Casimir inequalities for a spin-½ Heisenberg branched chain with four sites and two pendant spins per cell

Each cell n ∈ ℤ has spins aₙ, bₙ, cₙ and dₙ of length ½ (ħ = 1), and

H = Σₙ [aₙ·bₙ + aₙ·aₙ₊₁ + bₙ·cₙ + bₙ·dₙ].

Bound the ground-state energy per cell, e, in exact rationals by adding angular momenta.

Bounds and percentage ranges are rounded outwards (lower ends down, upper ends up), but a fraction's decimal after ≈ is rounded to the nearest. The gap and percentages come from the printed bounds.

Averaged over n, let x = ⟨aₙ·bₙ⟩, y = ⟨aₙ·aₙ₊₁⟩ and z = ⟨bₙ·cₙ + bₙ·dₙ⟩/2, so that e = x + y + 2z. A block here is two groups of spins, with one coupling inside each and one between them. The pairs in a group of total length A add up to [A(A + 1) − Σs(s + 1)]/2, and groups of lengths A ≥ B have a scalar product in [−B(A + 1), AB]. A block's lowest level, averaged over its images under the lattice's symmetries, is a linear inequality on the means, and a linear program combines these.

Single bonds give x ≥ −3/4, y ≥ −3/4 and z ≥ −3/4, so e ≥ −3/4 − 3/4 − 3/2 = −3.

Blocks of three spins:
- b₁·(a₁ + c₁) ≥ −½×(1 + 1), so x + z ≥ −1 (the last optimum had −3/2).
- a₂·(a₁ + a₃) ≥ −½×(1 + 1), so y ≥ −1/2 (was −3/4).
- b₁·(c₁ + d₁) ≥ −½×(1 + 1), so z ≥ −1/2 (was −3/4).
Then e = (x + z) + y + z ≥ −1 − 1/2 − 1/2 = −2. An optimal point is x = −1/2, y = −1/2, z = −1/2.

Blocks of four spins:
- b₁·(a₁ + c₁ + d₁) ≥ −½×(3/2 + 1), so x + 2z ≥ −5/4 (was −3/2).
Then e = (x + 2z) + y ≥ −5/4 − 1/2 = −7/4 = −1.75. An optimal point is x = −1/4, y = −1/2, z = −1/2. Such blocks of five or six gain nothing in x, y and z alone.

All two-group blocks of up to six among nine consecutive spins (ordered a₁, b₁, c₁, d₁, a₂, …), with 18 unknowns, stay at −7/4.

From above, take products of blocks in which two groups at full length are coupled to their least total spin. The projection theorem gives the moments, and a bond between blocks has their product. Periods of 1 and 2 cells were searched.
- Single spins, repeated every two cells: point a₁, c₁, d₁, b₂ up and b₁, a₂, c₂, d₂ down. Then x = −1/4, y = −1/4 and z = −1/4, so e ≤ −1.
- Pairs, repeated every two cells: couple a₁ with a₂ to a singlet, so that ⟨a₁·a₂⟩ = −3/4; likewise b₁ with c₁; likewise b₂ with c₂; point d₁, d₂ up. Then x = 0, y = (−3/4 + 0)/2 = −3/8 and z = (−2×3/4 + 2×0)/4 = −3/8, so e ≤ −9/8 = −1.125.
- Up to five spins, repeated every two cells: couple a₁ + c₁ + d₁ (spin 3/2) with b₁ to total spin 1, pointing up, so that, for example, ⟨a₁·b₁⟩ = −5/12, ⟨aᶻ₁⟩ = 5/12 and ⟨bᶻ₁⟩ = −1/4; likewise a₂ + c₂ + d₂ with b₂, pointing down. Then x = −5/12, y = −25/144 and z = −5/12, so e ≤ −205/144 ≈ −1.4236.

Numerically, locally translation-invariant density matrices on 11 spins certify e ≥ −1.626 (1 s for the best cluster tried), and a matrix-product state of bond dimension 32 certifies e ≤ −1.586 (1 s). The gap between the rational bounds −7/4 and −205/144 is 0.3264, about 21% of |e| ≈ 1.586. By the numerical bounds, the rational lower bound's own error is 37 to 51% of that gap.

The matrix-product state has x = −0.2649, y = −0.3886 and z = −0.4665 (uncertified). Its excess over −7/4 is the sum of each inequality's slack times its multiplier:

inequality | slack | multiplier | product
x + 2z ≥ −5/4 | 0.0521 | 1 | 0.0521
y ≥ −1/2 | 0.1114 | 1 | 0.1114

These products, from the rounded means, add up to 0.1635.

With coupling J on the z bonds, e = x + y + 2Jz. Other blocks then matter too:
- a₁·(b₁ + a₂) ≥ −½×(1 + 1), so x + y ≥ −1.
- a₂·(a₁ + b₂ + a₃) ≥ −½×(3/2 + 1), so x + 2y ≥ −5/4.

J | optimal x, y, z | e ≥
0 to 1/2 | −3/4, −1/4, −1/4 | −1 − (1/2)J
1/2 to 4 | −1/4, −1/2, −1/2 | −3/4 − J